Temple's inequality for two electrons on two tetrahedra that share an edge

The bonds ⟨ij⟩ are 1–2, 1–3, 1–4, 2–3, 2–4, 3–4, 3–5, 3–6, 4–5, 4–6, 5–6. An up and a down electron hop with amplitude −t, and have energy U on the same site and V on bonded sites. Enclose the lowest eigenvalue E₀ for
  (a) t = 1; U = 6; V = 2
  (b) t = 1 on 3–4, 2 on 1–2, 5–6 and 3 elsewhere; U = 4; V = 1
  (c) t = 3; U = −4; V = 2

Bounds on energies and overlaps are rounded outwards (lower ones down, upper ones up). Percentages come from the rounded numbers as printed.

(a) Let ψ depend on the particles' sites, in the order named. No off-diagonal element is positive, so by Perron–Frobenius some ground state is nonnegative and has every symmetry. Up to the site permutations (1 5 2 6), (1 2) and (3 4), and exchanging the electrons, the amplitudes (with their weights) are ψ₁ on [1,1] (4), ψ₂ on [1,2] (4), ψ₃ on [1,3] (16), ψ₄ on [1,5] (8), ψ₅ on [3,3] (2), ψ₆ on [3,4] (2). The weight w counts the configurations that share an amplitude. H is symmetric for the squared norm Σ wψ², and ⟨H⟩ = Σ wψ(Hψ)/Σ wψ². On the amplitudes, H acts as
  (Hψ)₁ = 6ψ₁ − 2ψ₂ − 4ψ₃
  (Hψ)₂ = −2ψ₁ + 2ψ₂ − 4ψ₃
  (Hψ)₃ = −ψ₁ − ψ₂ − 2ψ₄ − ψ₅ − ψ₆
  (Hψ)₄ = −4ψ₃ − 2ψ₄
  (Hψ)₅ = −8ψ₃ + 6ψ₅ − 2ψ₆
  (Hψ)₆ = −8ψ₃ − 2ψ₅ + 2ψ₆

Delete row and column 3. What is left maps (1, 1, 1, 1, 1) to (4, 0, −2, 4, 0), so none of its levels is below the smallest entry-by-entry ratio of the second vector to the first (Barta). By interlacing, the second level of these equations is at least β = −2. Then ⟨(H − E₀)(H − β)⟩ ≥ 0 gives E₀ ≥ ⟨H⟩ − σ²/(β − ⟨H⟩), for a state of variance σ² with ⟨H⟩ < β (Temple), while E₀ ≤ ⟨H⟩.

ψ = (1, 2, 3, 3, 3, 4) has Hψ = (−10, −10, −16, −18, −14, −22), and
  ⟨ψ|ψ⟩ = 4 + 16 + 144 + 72 + 18 + 32 = 286
  ⟨ψ|Hψ⟩ = −40 − 80 − 768 − 432 − 84 − 176 = −1580
  ⟨Hψ|Hψ⟩ = 400 + 400 + 4096 + 2592 + 392 + 968 = 8848
So ⟨H⟩ = −1580/286 = −790/143 ≤ −5.5244 and σ² = 8848/286 − (1580/286)² ≈ 0.4172. In terms of the three sums, Temple's bound is (β⟨ψ|Hψ⟩ − ⟨Hψ|Hψ⟩)/(β⟨ψ|ψ⟩ − ⟨ψ|Hψ⟩), so E₀ ≥ [−2·(−1580) − 8848]/[−2·286 + 1580] = −79/14 ≥ −5.6429.

ψ = (5, 7, 11, 12, 10, 14) has Hψ = (−28, −40, −60, −68, −56, −80), and
  ⟨ψ|ψ⟩ = 100 + 196 + 1936 + 1152 + 200 + 392 = 3976
  ⟨ψ|Hψ⟩ = −560 − 1120 − 10560 − 6528 − 1120 − 2240 = −22128
  ⟨Hψ|Hψ⟩ = 3136 + 6400 + 57600 + 36992 + 6272 + 12800 = 123200
So ⟨H⟩ = −22128/3976 = −2766/497 ≤ −5.5653 and σ² = 123200/3976 − (22128/3976)² ≈ 0.0123. Then E₀ ≥ [−2·(−22128) − 123200]/[−2·3976 + 22128] = −2467/443 ≥ −5.5689. This state's squared overlap with the ground state is at least (β − ⟨H⟩)/(β − E₀) (Eckart), and so by the lower bound at least 0.998.

Hence −5.5689 ≤ E₀ ≤ −5.5653, a gap of 0.065% of the trial energy's depth below the best unsymmetrized configuration (at 0). Numerically (uncertified) E₀ ≈ −5.56668, so the lower bound has 62% of the slack.

(b) Now
  (Hψ)₁ = 4ψ₁ − 4ψ₂ − 12ψ₃
  (Hψ)₂ = −4ψ₁ + ψ₂ − 12ψ₃
  (Hψ)₃ = −3ψ₁ − 3ψ₂ − 2ψ₃ − 6ψ₄ − 3ψ₅ − 3ψ₆
  (Hψ)₄ = −12ψ₃ − 4ψ₄
  (Hψ)₅ = −24ψ₃ + 4ψ₅ − 2ψ₆
  (Hψ)₆ = −24ψ₃ − 2ψ₅ + ψ₆

Delete row and column 3. What is left maps (1, 1, 1, 1, 1) to (0, −3, −4, 2, −1), so β = −4.

ψ = (2, 2, 3, 2, 4, 4) has Hψ = (−36, −42, −54, −44, −64, −76), and
  ⟨ψ|ψ⟩ = 16 + 16 + 144 + 32 + 32 + 32 = 272
  ⟨ψ|Hψ⟩ = −288 − 336 − 2592 − 704 − 512 − 608 = −5040
  ⟨Hψ|Hψ⟩ = 5184 + 7056 + 46656 + 15488 + 8192 + 11552 = 94128
So ⟨H⟩ = −5040/272 = −315/17 ≤ −18.5294 and σ² = 94128/272 − (5040/272)² ≈ 2.7197. Then E₀ ≥ [−4·(−5040) − 94128]/[−4·272 + 5040] = −4623/247 ≥ −18.7166.

ψ = (8, 9, 12, 10, 14, 16) has Hψ = (−148, −167, −225, −184, −264, −300), and
  ⟨ψ|ψ⟩ = 256 + 324 + 2304 + 800 + 392 + 512 = 4588
  ⟨ψ|Hψ⟩ = −4736 − 6012 − 43200 − 14720 − 7392 − 9600 = −85660
  ⟨Hψ|Hψ⟩ = 87616 + 111556 + 810000 + 270848 + 139392 + 180000 = 1599412
So ⟨H⟩ = −85660/4588 ≤ −18.6704 and σ² = 1599412/4588 − (85660/4588)² ≈ 0.0222. Then E₀ ≥ [−4·(−85660) − 1599412]/[−4·4588 + 85660] ≥ −18.6720. This state's squared overlap with the ground state is at least 0.999.

Hence −18.6720 ≤ E₀ ≤ −18.6704, a gap of 0.0086% of the trial energy's depth below the best unsymmetrized configuration (at 0). Numerically E₀ ≈ −18.67165, so the upper bound has 78% of the slack.

(c) Now
  (Hψ)₁ = −4ψ₁ − 6ψ₂ − 12ψ₃
  (Hψ)₂ = −6ψ₁ + 2ψ₂ − 12ψ₃
  (Hψ)₃ = −3ψ₁ − 3ψ₂ − 4ψ₃ − 6ψ₄ − 3ψ₅ − 3ψ₆
  (Hψ)₄ = −12ψ₃ − 6ψ₄
  (Hψ)₅ = −24ψ₃ − 4ψ₅ − 6ψ₆
  (Hψ)₆ = −24ψ₃ − 6ψ₅ + 2ψ₆

Delete row and column 3. What is left maps (3, 2, 1, 3, 2) to (−24, −14, −6, −24, −14), so β = −8.

ψ = (2, 1, 2, 1, 4, 3) has Hψ = (−38, −34, −44, −30, −82, −66), and
  ⟨ψ|ψ⟩ = 16 + 4 + 64 + 8 + 32 + 18 = 142
  ⟨ψ|Hψ⟩ = −304 − 136 − 1408 − 240 − 656 − 396 = −3140
  ⟨Hψ|Hψ⟩ = 5776 + 4624 + 30976 + 7200 + 13448 + 8712 = 70736
So ⟨H⟩ = −3140/142 = −1570/71 ≤ −22.1126 and σ² = 70736/142 − (3140/142)² ≈ 9.1704. Then E₀ ≥ [−8·(−3140) − 70736]/[−8·142 + 3140] ≥ −22.7625.

ψ = (6, 5, 7, 5, 12, 10) has Hψ = (−138, −110, −157, −114, −276, −220), and
  ⟨ψ|ψ⟩ = 144 + 100 + 784 + 200 + 288 + 200 = 1716
  ⟨ψ|Hψ⟩ = −3312 − 2200 − 17584 − 4560 − 6624 − 4400 = −38680
  ⟨Hψ|Hψ⟩ = 76176 + 48400 + 394384 + 103968 + 152352 + 96800 = 872080
So ⟨H⟩ = −38680/1716 = −9670/429 ≤ −22.5407 and σ² = 872080/1716 − (38680/1716)² ≈ 0.1178. Then E₀ ≥ [−8·(−38680) − 872080]/[−8·1716 + 38680] ≥ −22.5489. This state's squared overlap with the ground state is at least 0.999.

Hence −22.5489 ≤ E₀ ≤ −22.5407, a gap of 0.044% of the trial energy's depth below the best unsymmetrized configuration (at −4). Numerically E₀ ≈ −22.54511, so the upper bound has 54% of the slack.